Moment hierarchy for the spin-1/2 XXZ model on a bond-depleted honeycomb lattice, J = (1, 1, 1, 1), Δ = 2

Spins 1/2 with Pauli matrices X, Y, Z sit on an infinite honeycomb lattice with 1/12 of its bonds removed. Its 2D cell has eight sites (A1 to A4, B1, B2, C1, C2), and B2(0,−1) is B2 shifted by (0,−1) cells. Each cell's eleven bonds form four symmetry classes:
class 1, J₁ = 1: A1–C1, A2–C2, A3–C2, A4–C1 (making three-site paths)
class 2, J₂ = 1: A1–B1, A2–B2, A3–B2(0,−1), A4–B1(0,−1) (making three-site paths)
class 3, J₃ = 1: A1–A2, A3–A4 (making dimers)
class 4, J₄ = 1: B1–B2(1,0) (making dimers)
H = Σ J (XᵢXⱼ + YᵢYⱼ + Δ ZᵢZⱼ) counts each bond once, with Δ = 2. Bound the ground-state energy per site, e.

Bounds and proved ranges are rounded outwards (lower ends down, upper ends up). Gaps and percentages come from the printed numbers.

Let t₁, t₂, t₃, t₄ be the means of ⟨XX + YY⟩ over each class and z₁, z₂, z₃, z₄ those of ⟨ZZ⟩ over each class. Then e = 0.5 t₁ + 0.5 t₂ + 0.25 t₃ + 0.125 t₄ + z₁ + z₂ + 0.5 z₃ + 0.25 z₄. Averaged over spin rotations about z, a bond has ⟨XX⟩ = ⟨YY⟩ = t/2. One bond splits into blocks with ZZ = −1 and 1, with levels −4, 0, 2. Term by term, e ≥ −(11/8) × 4 = −5.5000.

Any state bounds e from above. These repeat a unit along the given cell vectors, perhaps with commuting or disjoint gates on top, so that interval arithmetic can evaluate them on the infinite lattice.
optimized unit | repeated by | e ≤
eight unentangled spins | (1,0) (0,1) | −2.75 + 10⁻⁶
eight spins with 11 commuting gates exp(−iθSᶻSᶻ), one a bond, in local axes | (1,0) (0,1) | −3.1004
one 16-site cluster | (1,0) (0,2) | −3.0603
one 16-site cluster joined by two 4-site gates | (1,1) (1,−1) | −3.1200

The matrix ⟨P†Q⟩ over any list of operators is positive semidefinite in every state. A ground state averaged over symmetries keeps its energy, so entries can be equated under translations and 4 point operations, and many vanish or coincide by spin symmetries and time reversal. Optimizing over the remaining entries, or moments, is a semidefinite program, whose dual certificate is verified in interval arithmetic. Lists are centred on A1, B1 and C1, with 1 included, and reach is the sum of an operator's sites' distances from the centre, in bonds. For example, with A1, C1, B1, A2 as sites 0 to 3, the matrix's real part includes
P \ Q | X₀ | X₁ | X₂ | iZ₀Y₂ | iZ₀Y₃
X₀ | 1 | (1/2)t₁ | (1/2)t₂ | (1/2)t₂ | (1/2)t₃
X₁ | (1/2)t₁ | 1 | ⟨X₁X₂⟩ | 0 | 0
X₂ | (1/2)t₂ | ⟨X₁X₂⟩ | 1 | −z₂ | 0
iZ₀Y₂ | (1/2)t₂ | 0 | −z₂ | 1 | ⟨Y₂Y₃⟩
iZ₀Y₃ | (1/2)t₃ | 0 | 0 | ⟨Y₂Y₃⟩ | 1

rung | operators added (how many at each centre) | moments | e ≥ | relative gap to −3.1200 | seconds
1 | X, Y, Z to reach 1 (12+12+9); H's own bond strings to reach 1 (9+9+6) | 20 | −3.4221 | 9.7% | <0.1
2 | X, Y, Z to reach 3 (48+57+42); H's own bond strings to reach 3 (24+27+18) | 275 | −3.4221 | 9.7% | <0.1
3 | other Pauli strings on bonds to reach 3 (48+54+36) | 437 | −3.2255 | 3.4% | 0.2
4 | products of spins two steps apart to reach 2 (72+81+45) | 956 | −3.2012 | 2.6% | 0.5
5 | three-spin products to reach 2 (81+81+27) | 1055 | −3.1829 | 2.0% | 0.7
6 | X, Y, Z to reach 4 (81+87+72); H's own bond strings to reach 5 (51+57+42); other Pauli strings on bonds to reach 7 (168+192+156); three-spin products to reach 3 (216+243+135) | 4433 | −3.1476 | 0.88% | 17
Three-spin products live on connected triples.

Starting from rung 5's −3.1829, each group of operators is either dropped or extended by one shell, and the extensions' gains were used to choose rung 6:
operators | e ≥ if dropped | next reach (how many) | moments | e ≥ if extended
X, Y, Z | −3.2230 | 4 (81+87+72) | 1735 | −3.1774
H's own bond strings | −3.1842 | 5 (51+57+42) | 1598 | −3.1763
other Pauli strings on bonds | −3.2174 | 5 (102+114+84) | 1703 | −3.1652
products of spins two steps apart | −3.1969 | 4 (189+207+144) | 2948 | −3.1721
three-spin products | −3.2012 | 3 (216+243+135) | 1492 | −3.1669
Dropping X, Y, Z costs most, 0.0401 or 64% of that rung's gap. Of the extensions that were run, that of other Pauli strings on bonds gains most, 0.0177 or 28% of that rung's gap.

Rung 6 raises the −5.5000 found by hand to −3.1476, with a separate certificate that isn't printed. So −3.1476 ≤ e ≤ −3.1200, which is 0.3700 to 0.3976 below the unentangled state's −2.75. Quantum Monte Carlo on 960 sites at temperature 1/10 gives an uncertified −3.1215 ± 0.0004, 95% of the way from the lower bound to the upper. Minimizing and maximizing a mean under rung 5 and e ≤ −3.1200 bounds it too.
symmetry-averaged mean | rung 6, uncertified | best trial state | proved range
t₁ | −0.684 | −0.615 | −1.076 to −0.369
t₂ | −0.522 | −0.462 | −0.901 to −0.209
t₃ | −0.498 | −0.455 | not run
t₄ | −0.564 | −0.470 | not run
z₁ | −0.879 | −0.896 | not run
z₂ | −0.842 | −0.867 | not run
z₃ | −0.824 | −0.849 | not run
z₄ | −0.866 | −0.888 | −0.981 to −0.534
XX on A1–A4 (2 steps) | 0.064 | not run | −0.036 to 0.201
XX on A1–B2 (2 steps) | 0.042 | not run | −0.052 to 0.169
XX on A1–A3 (3 steps) | −0.045 | not run | −0.276 to 0.187
XX on A1–A2(1,0) (3 steps) | −0.022 | not run | not run
XX on A1–C2(1,0) (4 steps) | 0.014 | not run | not run

At other values of Δ, rung 5 and a state with commuting gates, its repeating unit and angles chosen afresh for each row, give these bounds, beside some of the rung's uncertified means:
Δ | e ≥ | e ≤ | relative gap | z₁ | z₂ | z₃ | z₄ | XX on A1–A4
0.5 | −1.8887 | −1.7342 | 8.9% | −0.47 | −0.36 | −0.33 | −0.40 | 0.38
1 | −2.2046 | −1.9518 | 13% | −0.61 | −0.49 | −0.45 | −0.55 | 0.28
1.5 | −2.6399 | −2.5023 | 5.5% | −0.77 | −0.70 | −0.67 | −0.74 | 0.15
2.5 | −3.7815 | −3.7268 | 1.5% | −0.91 | −0.89 | −0.87 | −0.90 | 0.05
3 | −4.4090 | −4.3705 | 0.88% | −0.94 | −0.92 | −0.91 | −0.93 | 0.03
4 | −5.7095 | −5.6877 | 0.38% | −0.97 | −0.96 | −0.95 | −0.96 | 0.02